CH₃ torsion in 3-methylpyrrole: the A–E splitting

The CH₃ group of 3-methylpyrrole (SMILES Cc1cc[nH]c1) turns about its C–C bond. In cm⁻¹, on 2π-periodic functions,

H = −5.61 d²/dφ² + V, V = 196(1 − cos 3φ)/2 − 8(1 − cos 6φ)/2.

V was fitted to MP2/def2-TZVP energies along a relaxed scan, and F = 5.61 comes from the reduced moment of inertia; the rounded numbers define H.

H mixes the waves exp(imφ) only within a class of m modulo 3. Let E_A and E_E be the lowest levels for m ≡ 0 and m ≡ 1, and bound δ = E_E − E_A. All claims are about this model, not about experiment.

Bounds, including derived ones, are rounded outwards (lower ones down, upper ones up). Widths, ratios and the difference of two Ritz values come from the printed numbers.

With c = cos 3φ, V = 90 − 98c + 8c² ≥ 0. The positive function exp(bc) has local energy Hψ/ψ = V + 50.49(bc − b²(1 − c²)). At b = 0.8 that is 57.6864 − 57.608c + 40.3136c², least at c = 0.714, so by Barta's inequality both levels are at least 37.10.

In plane waves the diagonal is 5.61m² + 94, and m is coupled to m ± 3 by −49 and to m ± 6 by 2. For E_E keep the 3 waves m = −2, 1, 4, whose diagonal entries are 116.44, 99.61, 183.76. The lowest eigenvector of this block is about (0.554, 0.786, 0.275), and gives E_E ≤ 47.91.

Since V ≥ 0 and E_E ≤ 48, on the omitted waves H − E_E is at least the diagonal matrix 5.61m² − 48, which is 92.25 at m = −5, 226.89 at m = 7, 311.04 at m = −8 and 513 at m = 10, and larger beyond. Eliminating them (a Schur complement) therefore takes at most Σₘ H_am H_mb/(5.61m² − 48) from the block, as a matrix in a and b. The corners lose 49²/92.25 + 2²/311.04 = 26.040 at m = −2 and 49²/226.89 + 2²/513 = 10.590 at m = 4; the off-diagonal entries beside them lose −1.06 and −0.432, and the diagonal loses 0.0610 at m = 1. With 38.78 subtracted from its diagonal, the lowered block has the positive pivots 51.62, 16.25, 0.051. So E_E ≥ 38.78.

Keeping more waves of least |m| in each class gives:

waves | E_A | E_E | δ | width/final δ | time
1 | ≤ 94.0 | ≤ 99.7 | no bound | – | 2 ms
3 | [41.62, 46.15] | [38.78, 47.91] | [−8, 7] | 63 | 10 ms
5 | [43.402, 43.442] | [43.61, 43.74] | [0.16, 0.34] | 0.76 | 20 ms
7 | [43.409844, 43.409888] | [43.64706, 43.64737] | [0.23717, 0.23753] | 0.0015 | 40 ms
9 | [43.4098494, 43.4098495] | [43.6471021, 43.6471022] | [0.2372526, 0.2372528] | 8.4×10⁻⁷ | 60 ms

With 1 wave the omitted floor, 50.49 at |m| = 3, is not above the rounded upper bound 94, so E_A has no Schur bound. Barta's bound misses E_A by 6.3, or 27 times δ, and the Schur bound overtakes it with 3 waves. The two levels' brackets separate with 5 waves. The difference of two Ritz values is no bound: with 3 waves it is 1.8. For 3-methylpyrrole the splitting is 7.1126 to 7.1127 GHz, 0.0423 of the free rotor's value 5.61 cm⁻¹.

Changing one thing at a time:

change | waves | E_A | δ | lower end/0.2372526
CD₃ (F = 2.96) | 11 | [32.113, 32.114] | [0.01158, 0.01159] | 0.0488
CT₃ (F = 2.08) | 13 | [27.078, 27.079] | [0.001397, 0.001398] | 0.00589
cos 6φ term dropped | 9 | [46.180, 46.181] | [0.221242, 0.221248] | 0.933
coefficient 196 lowered to 170 | 9 | [39.768, 39.769] | [0.3607, 0.3608] | 1.52
coefficient 196 raised to 230 | 9 | [47.773, 47.774] | [0.1408, 0.1409] | 0.593

Without the term in cos 6φ H is Mathieu's operator with q = 196/50.49 ≈ 3.88196. The deep-well formula 302.94·√(2/π)·q^(3/4)·exp(−4√q) gives 0.2526, which is 1.14 times the certified 0.221242.

Gaps and ratios use the printed bounds unless stated. Intermediate decimals and uncertified values are each rounded from full precision. The final splitting is the row with 9 waves.